Borromean windows of AAAAB and its parts, in soft-core wells

Particles move in the three-dimensional continuum at zero total momentum, with H = Σkᵢpᵢ² + gΣxᵢⱼ v(rᵢⱼ), p = −i∇ and v(r) = 4 exp(−(r/0.3)²) − exp(−r²). Here k = ħ²/2m is 1 for A and 1 for B, and x is 0 for AA and 1 for AB. Like particles are bosons. For AAB, AAAB and AAAAB, numbered as written, bound the critical g above which H has negative spectrum. Which can be bound while none of their parts is?

Bounds are rounded outwards (lower ones down, upper ones up), which can only narrow a proved window. The table's ratios come from the printed bounds, and are also rounded outwards.

Counting nodes at zero energy shows that p² + gv first binds at g₀ ∈ [3.2572, 3.2573]. So a pair binds at g₀(kᵢ + kⱼ)/x, which is in [6.514, 6.515] for AB.
If the kinetic energy T is at least Σaᵢⱼpᵢⱼ², with each pᵢⱼ conjugate to rᵢⱼ, then H ≥ 0 for g ≤ g₀ min(a/x). The naive shares (kᵢ + kⱼ)/(number of bodies − 1) drop each pair's overall motion, and Hall and Post's (kᵢ + kⱼ)(mᵢ + mⱼ)/Σm do not. Better still, take a simplex with squared edges Dᵢⱼ, put (Dⱼₗ − Dᵢₗ)/2Dᵢⱼ of each spectator's pₗ into pᵢⱼ, match T whenever pᵢ = −pⱼ and the rest vanish, and tune D until a is nearly proportional to x. Shares and their equations are exact rationals, used unrounded, and decimals of a/x are rounded down. In the other direction, a trial state has negative energy above g = ⟨T⟩/⟨−Σxv⟩.

AAB. For AB, the naive a/x = 1 gives 3.257, and Hall and Post's 4/3 gives 4.342. Edges D₁₂ = 38 and D₁₃ = 26 give p₁₂ = (p₁ − p₂)/2 and p₁₃ = (p₁ − p₃)/2 − (3/13)p₂. Matching needs
a₁₂ + (361/338) a₁₃ = 2
(1/4) a₁₂ + (725/676) a₁₃ = 2
so T = (4/363) p₁₂² + (676/363) (p₁₃² + p₂₃²). Now a/x ≥ 1.862, and nothing binds up to 6.064.

AAAB. For AB, the naive a/x = 2/3 gives 2.171, and Hall and Post's 1 gives 3.257. Edges D₁₂ = 136 and D₁₄ = 91 give p₁₂ = (p₁ − p₂)/2 and p₁₄ = (p₁ − p₄)/2 − (45/182)(p₂ + p₃). Matching needs
(3/2) a₁₂ + 1.1168 a₁₄ ≈ 2
(1/2) a₁₂ + 1.1278 a₁₄ ≈ 2
so T ≈ 0.01939 (p₁₂² + p₁₃² + p₂₃²) + 1.765 (p₁₄² + p₂₄² + p₃₄²). Now a/x ≥ 1.764, and nothing binds up to 5.745.

AAAAB. For AB, the naive a/x = 1/2 gives 1.628, and Hall and Post's 4/5 gives 2.605. Edges D₁₂ = 55 and D₁₅ = 36 give p₁₂ = (p₁ − p₂)/2 and p₁₅ = (p₁ − p₅)/2 − (19/72)(p₂ + p₃ + p₄). Matching needs
2 a₁₂ + 1.1671 a₁₅ ≈ 2
(3/4) a₁₂ + 1.1672 a₁₅ ≈ 2
so T ≈ 0.0002644 (p₁₂² + p₁₃² + p₁₄² + p₂₃² + p₂₄² + p₃₄²) + 1.713 (p₁₅² + p₂₅² + p₃₅² + p₄₅²). Now a/x ≥ 1.713, and nothing binds up to 5.579.

Sums of correlated Gaussians (their number and time in brackets) give upper bounds. The last column is the critical g relative to the g at which one of the cluster's pairs first binds, so it is at most 1.
cluster | critical g ≥ | ≤, small basis | ≤, large basis | ratio
AAB | 6.064 | 6.562 (8, 0.1 s) | 6.469 (32, 0.9 s) | [0.930, 0.994]
AAAB | 5.745 | 6.505 (6, 0.2 s) | 6.379 (28, 2.8 s) | [0.881, 0.980]
AAAAB | 5.579 | 6.362 (6, 0.9 s) | 6.277 (28, 28 s) | [0.856, 0.964]
AAB is bound with no bound part for 6.469 < g ≤ 6.514. AAAB has negative spectrum before any pair does, but AAB is only excluded up to 6.064, so which of them binds first is undecided. AAAAB has negative spectrum before any pair does, but AAAB is only excluded up to 5.745, so which of them binds first is undecided.